Weighted cluster bounds for the infinite-U Hubbard model on a chain with hexagons and four sites per cell at n = 3/4

Spin-½ electrons move on an infinite one-dimensional lattice with sites A, B, C and D in each cell, and the operators c are projected so that no site is doubly occupied. Each cell's bonds, with the far end's cell offset in brackets, are of three types:
  α: A–B
  β: A–C, A–D
  γ: C–D(1), D–C(1)
Coordination numbers are 3 for A, C and D, and 1 for B.

  H = −Σ_bonds t T_ij,

with T_ij = Σ_σ (c†_iσ c_jσ + h.c.) and n_i = n_i↑ + n_i↓. Here t = 1. There are n = 3/4 electrons per site, or 3 per cell, and e is the ground-state energy per site. How well do clusters of 2 to 10 sites bound e from below?

Bounds are rounded outwards (lower ones down, upper ones up), and levels are rounded down unless marked “about”. Unless stated otherwise, gaps and percentages come from the printed numbers.

Single bonds. Sharing each site's terms equally among its bonds writes H − μ Σ n_i, with μ = 3, as a sum of two-site operators h.
  α, 1 per cell (1 = A, 2 = B): h = −T_12 − n_1 − 3 n_2. With N = 0 to 2 electrons the lowest levels are 0, −2 − √2 ≥ −3.4143 and −4.
  β, 2 per cell (1 = A, 2 = C): h = −T_12 − (n_1 + n_2). The levels are 0, −2 and −2.
  γ, 2 per cell (1 = C, 2 = D): the same h as β.
A cell has ⟨Σ n_i⟩ = 3, so e ≥ [−4 + 2 × (−2) + 2 × (−2) + 3 × 3]/4 = −0.7500.

Upper bounds come from trial states. Uncorrelated sites, filled at random, have energy 0. A Fermi sea with one fixed spin direction on each site (a net spin of 0.38 per site) gives e ≤ −0.5046. Matrix-product states of bond dimension 16, 40 and 100 give e ≤ −0.5269, −0.5310 and −0.5326. A gap is the distance from a lower bound to −0.5326, relative to the energy 0.5326 gained over the uncorrelated sites.

Anderson's clusters. Averaging a ground state over the lattice's symmetries keeps its energy and gives equivalent terms equal means. The equivalent sites are C ~ D. So if a cluster operator h has the same total coefficient, for each type of term, as one cell of H − μ Σ n_i, then 4e − 3μ = ⟨h⟩, which is at least the lowest level λ of h over all sectors of particle number and Sᶻ. Each bound has its own best μ, and a cluster's means refer to a mixture of the lowest states of h with the right density. Several clusters (I, II, …) may share h, and then their λ add. In equal sharing, each of them counts once for every symmetric copy that it has per cell. The table gives the lower bound on e when each total is shared equally, and when the shares are optimized. Sites are named by position, so B1 is site B of cell 1.
row | sites | shape | bonds | largest sector | equal weights | optimized | gap | seconds
(a) | A0 B0 C0; A0 C0 D1 | path; path | 1α 1β; 1β 1γ | 6 | −0.7412 | −0.7035 | 32% | 0.1
(b) | A0 B0 C0 D1 | path | 1α 1β 1γ | 12 | −0.7303 | −0.7035 | 32% | <0.1
(c) | A0 B0 C0 D0 C1 | tree | 1α 2β 1γ | 30 | −0.6887 | −0.6463 | 21% | 0.1
(d) | A0 B0 C0 D0 C1 D1 | tree | 1α 2β 2γ | 90 | −0.6420 | −0.6323 | 19% | 0.1
(e) | C0 A1 B1 C1 D1 C2 | tree | 1α 2β 2γ | 90 | −0.6368 | −0.6019 | 13% | 0.2
(f) | A0 B0 C0 D0 A1 C1 D1 | 6-ring, one dangling site | 1α 4β 2γ | 210 | −0.6351 | −0.6317 | 19% | 0.3
(g) | A0 C0 A1 B1 C1 D1 C2 | tree | 1α 3β 2γ | 210 | −0.6577 | −0.5994 | 13% | 0.6
(h) | A0 B0 C0 D0 A1 B1 C1 D1 | 6-ring, two dangling sites | 2α 4β 2γ | 560 | −0.6317 | −0.6317 | 19% | 0.1
(i) | C0 D0 A1 B1 C1 D1 C2 D2 | tree | 1α 2β 4γ | 560 | −0.6430 | −0.5906 | 11% | 0.4
(j) | A0 B0 C0 D0 A1 B1 C1 D1 C2 | 6-ring, three dangling sites | 2α 4β 3γ | 1680 | −0.6046 | −0.5858 | 10% | 2
(k) | A0 C0 D0 A1 B1 C1 D1 A2 C2 D2 | two 6-rings, one dangling site | 1α 6β 4γ | 4200 | −0.5952 | −0.5753 | 8.0% | 4
(l) | A0 B0 C0 D0 A1 B1 C1 D1 C2 D2 | 6-ring, four dangling sites | 2α 4β 4γ | 4200 | −0.6016 | −0.5771 | 8.4% | 9
With equal weights (g) and (i) each lose to some smaller cluster. Optimized, (i) with 8 sites beats every equal-weight row. At equal size, optimized (g) beats (f) and (i) beats (h) despite having fewer bonds.

Number the sites as listed, from 1. Row (a) has bonds α 12, β 13 in I and β 12, γ 23 in II. Its optimized weights, at μ = 2.81, round to
  h on I = −T_12 − 0.79 T_13 − 1.33 n_1 − 2.81 n_2 − 0.64 n_3.
  h on II = −1.21 T_12 − 2 T_23 − 1.48 n_1 − 2.98 n_2 − 2 n_3.
With 0, 1, 2, … electrons the lowest levels are about 0.00, −3.36, −4.780, −4.780 on I; 0.00, −4.83, −6.463, −6.460 on II. The proved minima give e ≥ [−4.7804 − 6.4635 + 2.81 × 3]/4 ≥ −0.7035.

Row (d) has bonds α 12, β 13 14, γ 36 45. Its optimized weights, at μ = 2.07, round to
  h = −T_12 − 2(T_13 + T_14)/2 − 2(T_36 + T_45)/2 − 2.07 n_1 − 2.07 n_2 − 2.55(n_3 + n_4)/2 − 1.59(n_5 + n_6)/2.
The levels are about 0.00, −3.67, −5.96, −7.81, −8.739, −8.739, −8.28. The proved minimum gives e ≥ [−8.7394 + 2.07 × 3]/4 ≥ −0.6324. A separate certificate, not shown, has less rounded coefficients, and its own minimum over all particle numbers gives −0.6323.

Row (e) has bonds α 23, β 24 25, γ 15 56. Its optimized weights, at μ = 1.6, round to
  h = −T_23 − 0.58 T_24 − 1.42 T_25 − 2(T_15 + T_56)/2 − 1.6 n_2 − 1.6 n_3 − 0.89(n_1 + n_6)/2 − 0.33 n_4 − 1.98 n_5.
The levels are about 0.00, −3.80, −5.90, −6.77, −7.208, −7.207, −6.40. The proved minimum gives e ≥ [−7.2078 + 1.6 × 3]/4 ≥ −0.6020. A separate certificate with less rounded coefficients gives −0.6019.

Row (j) has bonds α 12 56, β 13 14 57 58, γ 38 47 89. In its certificate, at μ = 1.4, h is the sum over rows of the coefficient times the average of the operators.
operators | equal share | mean at equal shares (uncertified) | optimized coefficient, rounded
T_ij on α bonds, total −1:
  T_12 | 1/2 | 0.30 | −0.36
  T_56 | 1/2 | 0.26 | −0.64
T_ij on β bonds, total −2:
  T_13 | 1/4 | 0.44 | −0.5
  T_14 | 1/4 | 0.52 | −0.22
  T_57 | 1/4 | 0.48 | −0.4
  T_58 | 1/4 | 0.48 | −0.88
T_ij on γ bonds, total −2:
  T_38 | 1/3 | 0.60 | −1.05
  T_47 | 1/3 | 0.63 | −0.24
  T_89 | 1/3 | 0.54 | −0.71
n_i on A, total −1.4:
  n_1 | 1/2 | 0.71 | −0.51
  n_5 | 1/2 | 0.73 | −0.89
n_i on B, total −1.4:
  n_2 | 1/2 | 0.92 | −0.5
  n_6 | 1/2 | 0.93 | −0.9
n_i on C and D, total −2.8:
  n_3 | 1/5 | 0.71 | −0.72
  n_4 | 1/5 | 0.65 | −0.19
  n_7 | 1/5 | 0.66 | −0.28
  n_8 | 1/5 | 0.57 | −1.41
  n_9 | 1/5 | 0.82 | −0.2
The levels are about 0.00, −2.71, −4.20, −5.20, −5.81, −6.27, −6.544, −6.543, −6.32, −5.60. The proved minimum gives e ≥ [−6.5439 + 1.4 × 3]/4 ≥ −0.5860. A separate certificate with less rounded coefficients gives −0.5858. Equal weights let ⟨n_9⟩ exceed ⟨n_8⟩ by 0.25, and the optimum brings both to about 0.68.

Reweighting (j) gains 0.0188, or 26% of its gap at equal weights. By the unrounded bounds of separate runs, reweighting only n_i gives 64% of that gain and only T_ij gives 10%.

The gap 0.0532 of (j) splits among the terms of H by the difference of their uncertified means:
term | coefficient per site | mean in the bound | in the best trial state | part of the gap
T_ij on α bonds | −0.25 | 0.288 | 0.337 | −0.012
T_ij on β bonds | −0.5 | 0.481 | 0.506 | −0.013
T_ij on γ bonds | −0.5 | 0.547 | 0.391 | 0.078

Result: −0.5753 ≤ e ≤ −0.5326, a gap of 8.0%. The lower bound comes from row (k), by a separate certificate that is not shown. The best mean-field energy found, −0.5046, is too high by 0.0280 to 0.0707.